Random isotopes in a harmonic ABAB chain: the zero-point energy

Atoms of mass 1 (A) and 1/2 (B) on the infinite ABAB chain (sites of two types alternate) have one displacement x each. An A site (1/2 of all) has 2 neighbours, and a B site has 2 neighbours. A bond costs ½K(x_i − x_j)², with K = 1, and each site has a tether 2x². Independently, with probability 1/2, each atom has its mass multiplied by 1/2.
Bound the quantum ground-state energy per atom, e, with ħ = 1.

Bounds and ranges, including those in percent, are rounded outwards (lower ends down, upper ends up). Gaps and other percentages come from the printed bounds.

Let ξ = 1 or 2 be the factor on an atom's inverse mass, so that ξ_k = ⟨ξᵏ⟩ = 3/2, 5/2, 9/2, 17/2, 33/2. With D the force-constant matrix in mass-weighted coordinates, e = ½ tr √D per atom. This is 1.468162 to 1.468163 if every ξ = 1, and 2.076294 to 2.076295 if every ξ = 2. It is jointly concave in the ξ's and, as a trace norm, jointly convex in their square roots. By Jensen's inequality, the uniform crystal with ξ = 3/2 gives e ≤ 1.7982, and that with ξ = 1.457 ≤ ⟨√ξ⟩² gives e ≥ 1.7721. The latter is also the energy of two pure domains, up to rounding.

At most μ₀ = 1 mode per atom can have ω > 0. The moments μ_k = tr Dᵏ per atom are sums over closed walks on the atoms. Staying has the weight 6/m on A and 6/m on B, and stepping along a bond −K/m. Using one atom j times brings a factor ξ_j:
μ₁ = 9ξ₁ = 27/2
μ₂ = 90ξ₂ + 4ξ₁² = 234
μ₃ = 972ξ₃ + 108ξ₁ξ₂ = 4779
μ₄ = 11016ξ₄ + 1440ξ₁ξ₃ + 584ξ₂² + 16ξ₁²ξ₂ = 107096
μ₅ = 128304ξ₅ + 19440ξ₁ξ₄ + 13320ξ₂ξ₃ + 360ξ₁²ξ₃ + 360ξ₁ξ₂² = 2521746

Now 2e sums ω over the modes, and μ_k sums ω²ᵏ. By Hölder's inequality, e ≤ ½√(μ₀μ₁) ≤ 1.8372 and e ≥ ½√(μ₁³/μ₂) ≥ 1.6212. Polynomials that are nonnegative for ω ≥ 0 and have no odd power beyond ω, summed over the modes, do better:
(ω − 3)²(ω − 5)²(ω² + 16ω + 79) = ω⁶ − 83ω⁴ + 3811ω² − 15360ω + 17775 ≥ 0, so 30720e ≤ 17775μ₀ + 3811μ₁ − 83μ₂ + μ₃, or e ≤ 1.7768.
ω(ω − 3)²(ω − 5)²(79ω³ + 1264ω² + 7201ω + 15360) = 79ω⁸ − 5597ω⁶ + 145549ω⁴ − 2066175ω² + 3456000ω ≥ 0, so 6912000e ≥ 2066175μ₁ − 145549μ₂ + 5597μ₃ − 79μ₄, or e ≥ 1.7538.

Such polynomials with n double roots need the moments up to μ_2n, and the best roots are Gauss nodes. The moments are exact, from an expansion in the fluctuations of ξ with the listed number of terms.
n | μ_2n/μ_(2n−1) | terms | e ≥ | e ≤ | gap/upper bound | seconds from n − 1 to n
2 | 22.4 | 92 | 1.7546 | 1.7762 | 1.2% | 0.002
3 | 24.2 | 256 | 1.77094 | 1.77255 | 0.091% | 0.002
4 | 24.7 | 648 | 1.772175 | 1.772421 | 0.014% | 0.002
5 | 24.9 | 1492 | 1.772393 | 1.772408 | 0.00085% | 0.003
6 | 24.9 | 3344 | 1.772405 | 1.772408 | 0.00017% | 0.005
In all, 1.772405 ≤ e ≤ 1.772408.

The random mixture lies 0.009% to 0.011% above two pure domains, so zero-point motion strictly favours demixing. At other probabilities, with n = 14:
probability | μ₁ | μ₂ | e ≥ | e ≤ | excess over domains
0.1 | 9.9 | 121.84 | 1.529039 | 1.529040 | 0.004% to 0.005%
0.25 | 11.25 | 163.75 | 1.620329 | 1.620330 | 0.008% to 0.009%
0.75 | 15.75 | 304.75 | 1.924395 | 1.924396 | 0.006% to 0.008%
0.9 | 17.1 | 347.44 | 2.015545 | 2.015546 | 0.003% to 0.004%